Extinction rate of a population with double branching, drift and death by crowding

Each site of an infinite chain is empty (0) or holds a particle (1). Strings of adjacent sites change as follows:
1 → 0 at rate 1
010 → 111 at rate 0.5
01 → 10 at rate 1
111 → 101 at rate 0.75
Bound the gap α above the empty state: the supremum of the rates at which the mean particle number decays exponentially from every finite start.

Bounds are rounded outwards (lower ones down, upper ones up). The percentage width comes from the printed bounds.

Let [w] count the occurrences of a pattern w, with * for any site, and let a prime denote the expected rate of change. Empty sites can be eliminated, as in [10] = [1] − [11]. Then
[1]′ = −2[11] + 0.25[111]
[11]′ = [1] − 5[11] + 2[1*1] − 1.5[111] − 0.5[1*11] − 0.5[11*1] + [1111]
[1*1]′ = 0.5[1] − 4[1*1] + 0.5[111] + 2[1**1] − 1.5[1*11] + 0.5[11*1] − 1.5[1111] − 0.5[1**11] + 0.5[1*111] − 0.5[11**1] + 0.5[111*1]
[111]′ = 0.5[1] − [11] + [1*1] − 5.25[111] + [11*1] − 1.5[1111] − [11*11] + [11111]

Lower bounds. These equations need not close. It is enough to find a combination F, at least a multiple of the particle number, with F′ ≤ −γF in every finite configuration; then α ≥ γ.
- F = [1] has F′ = −2[11] + 0.25[111]. On the configurations 1, 11, 101, 111, 1001, 1011, 1101, 1111, −F′/F is 0, 1.00, 0, 1.25, 0, 0.67, 0.67, 1.38. In general −F′ = 1.75[11] + 0.25[011] ≥ 0, which does not show decay.
- F = 50[1] − 21[11] = 29[1] + 21[01] has F′ = −21[1] + 5[11] − 42[1*1] + 44[111] + 10.5[1*11] + 10.5[11*1] − 21[1111]. On the configurations 1, 11, 101, 111, 1001, 1011, 1101, 1111, −F′/F is 0.42, 0.47, 0.84, 0.47, 0.42, 0.69, 0.69, 0.47. In general −F′ − 0.42F = 1.82[11] + 23[101] + 2[0011] + 10.5[0101] + 8.5[1010] ≥ 0, so α ≥ 0.42.
- F = 50[1] − 24[11] − 9[1*1] + 8[111] = 25[1] + 16[01] + 9[001] + [011] has F′ = −24.5[1] + 12[11] − 4[1*1] + 2[111] − 18[1**1] + 25.5[1*11] + 15.5[11*1] − 22.5[1111] + 4.5[1**11] − 4.5[1*111] + 4.5[11**1] − 8[11*11] − 4.5[111*1] + 8[11111]. On the configurations 1, 11, 101, 111, 1001, 1011, 1101, 1111, −F′/F is 0.49, 0.49, 0.58, 0.51, 0.67, 0.50, 0.58, 0.52. In general −F′ − 0.48F = 0.26[1] + 1.06[101] + 1.74[111] + 0.24[0100] + 0.5[0111] + 9[1001] + 7.5[1010] + 1.26[1101] + 4.5[01001] + 4.5[10010] + [11010] ≥ 0, so α ≥ 0.48.

Upper bounds. Ending the process once its particles span more than 3 sites only speeds the decay. The shapes 1, 11, 101, 111 then have the generator G = [[−1.5,0,0,0.5], [2,−3,1,0], [2,1,−5,0], [0,2,1.75,−4.75]]. The vector f = (22, 30, 18, 24) has −Gf = (21, 28, 16, 22.5) ≤ 0.955f, so α ≤ 0.955. Widths 2, 4, 6, 9, 12 with f optimized give 1.50, 0.747, 0.596, 0.539, 0.5270 (the last in 4 s).

An F with F′ ≥ −γF likewise gives α ≤ γ. Linear programs over the patterns up to each length, verified in integers, give:
length | α ≥ | α ≤ | seconds
1 | none | 1.75 | 0.2
2 | 0.429 | 0.946 | 0.2
3 | 0.493 | 0.707 | 0.2
4 | 0.516 | 0.613 | 0.2
5 | 0.5219 | 0.571 | 0.3
6 | 0.5233 | 0.551 | 0.7
8 | 0.5238 | 0.5327 | 11

So 0.5238 ≤ α ≤ 0.5270, a width of 0.61% of the upper bound. Of the lengths tried, 2 is the first to prove exponential extinction.